A strict-correlation bound on the ground state of four electrons hopping on 7 sites of a body-centred cubic lattice

A finite lattice model has four spin-½ electrons, at most two per site. With coordinates in units of 1/√3, the sites are A (2,2,0), B (1,1,1), C (3,1,1), D (2,0,2), E (0,2,2), F (2,2,2), G (1,1,3). The Coulomb pair energy 60/r is rounded to w = 60, 52, 37, 31 at squared distances r² = 1, 4/3, 8/3, 11/3. A pair on one site has w = 90. A trap 12r² around B gives the rounded site energies v = A 12, B 0, C 16, D 12, E 12, F 12, G 16. With n_i counting the particles on site i, the Hamiltonian is Ĥ = T + Σ v_i n_i + W, where W is the total repulsion and T hops with amplitude −t = −15 along the bonds AB, AC, BD, BE, BF, CD, CF, DG, EG, FG. E₀ is its lowest eigenvalue.

Bounds are rounded outwards (lower ones down, upper ones up). Gaps come from the printed numbers.

The pair energies are
   A  B  C  D  E  F  G
A 90 60 60 37 37 52 31
B    90 52 60 60 60 52
C       90 60 31 60 37
D          90 37 52 60
E             90 52 60
F                90 60
G                   90

Upper bounds. Without hopping, the best configuration (list of occupied sites) is ACEG, with repulsion 60 + 37 + 31 + 31 + 37 + 60 = 256 and site energy 56, so E₀ ≤ 312. A trial vector from diagonalizing 441 states of least |S_z| gives E₀ ≤ 228.79, with ⟨n⟩ = A 0.88, B 0.29, C 0.66, D 0.44, E 0.88, F 0.19, G 0.66. Gaps are relative to the 83.21 that hopping gains.

Lower bounds. For any potential u, Ĥ = (T + Σ (v_i + u_i) n_i) + (W − Σ u_i n_i). The first part describes free fermions, and is at least the sum of its lowest filled levels, which are rounded down here. The second is classical, and is at least its minimum over the 161 configurations.
1. Take u = 0. The filled levels sum to −2·34.80 − 2·1.14 = −71.88. The classical minimum is 256, at ACEG. So E₀ ≥ 184.12 (gap 54%).
2. Take u = −v, which leaves bare hopping. The filled levels sum to −2·44.43 − 2·15.00 = −118.86. The classical minimum is 256 + 56 = 312, at ACEG. So E₀ ≥ 193.14 (gap 43%).
3. Take the mean field of the trial occupations, Σ_{j≠i} w_ij ⟨n_j⟩ + 45⟨n_i⟩, rounded and shifted: u = (0, 49, 11, 15, 0, 44, 11). The filled levels sum to −2·14.40 + 2·2.72 = −23.36. The classical minimum is 321 − 115 = 206, at BCFG. So E₀ ≥ 182.64 (gap 55%).
4. Maximize over u, which is Kohn–Sham theory with the strictly correlated functional, and round: u = (0, 36, 5, 9, 0, 12, 5). The filled levels sum to −2·22.02 + 2·0.83 = −42.38. The classical minimum is 292 − 46 = 246, at ABCG (tied with ABDE, ACEG, ADEF and BCEG). So E₀ ≥ 203.62 (gap 30%).

Before u is rounded, mixtures of the free ground states and of the classical minima share one density, A 0.88, B 0.29, C 0.67, D 0.33, E 0.88, F 0.29, G 0.67 (uncertified; rounding makes them total 4.01). The determinant of the filled levels is itself a trial state, with energy at most 237.9. The gap of 25.17 has two sources: the trial vector lies 7.09 above step 4's sum of levels and 18.08 above its classical minimum. Eight of the vector's likeliest configurations are
configuration | repulsion W | Σu | W − Σu above its minimum | probability
ACEG | 60 + 37 + 31 + 31 + 37 + 60 = 256 | 10 | 0 | 0.145
ACDE | 60 + 37 + 37 + 60 + 31 + 37 = 262 | 14 | 2 | 0.067
ADEG | 37 + 37 + 31 + 37 + 60 + 60 = 262 | 14 | 2 | 0.067
ADEF | 37 + 37 + 52 + 37 + 52 + 52 = 267 | 21 | 0 | 0.037
ABCG | 60 + 60 + 31 + 52 + 52 + 37 = 292 | 46 | 0 | 0.033
BCEG | 52 + 60 + 52 + 31 + 37 + 60 = 292 | 46 | 0 | 0.033
AAEG | 90 + 37 + 31 + 37 + 31 + 60 = 286 | 5 | 35 | 0.031
ACEE | 60 + 37 + 37 + 31 + 31 + 90 = 286 | 5 | 35 | 0.031

Changing the hopping, with u optimized anew and each gap relative to that hopping's gain:
t | E₀ ≥, with u = 0 | E₀ ≥, best u | E₀ ≤ | gap
1 | 277.8 | 306.41 | 310.74 | 344%
3 | 268.0 | 292.89 | 303.77 | 132%
10 | 222.7 | 241.85 | 263.71 | 45%
15 | 184.1 | 203.62 | 228.79 | 30%
30 | 66.3 | 86.58 | 115.73 | 15%
100 | −487.7 | −464.94 | −433.93 | 4.2%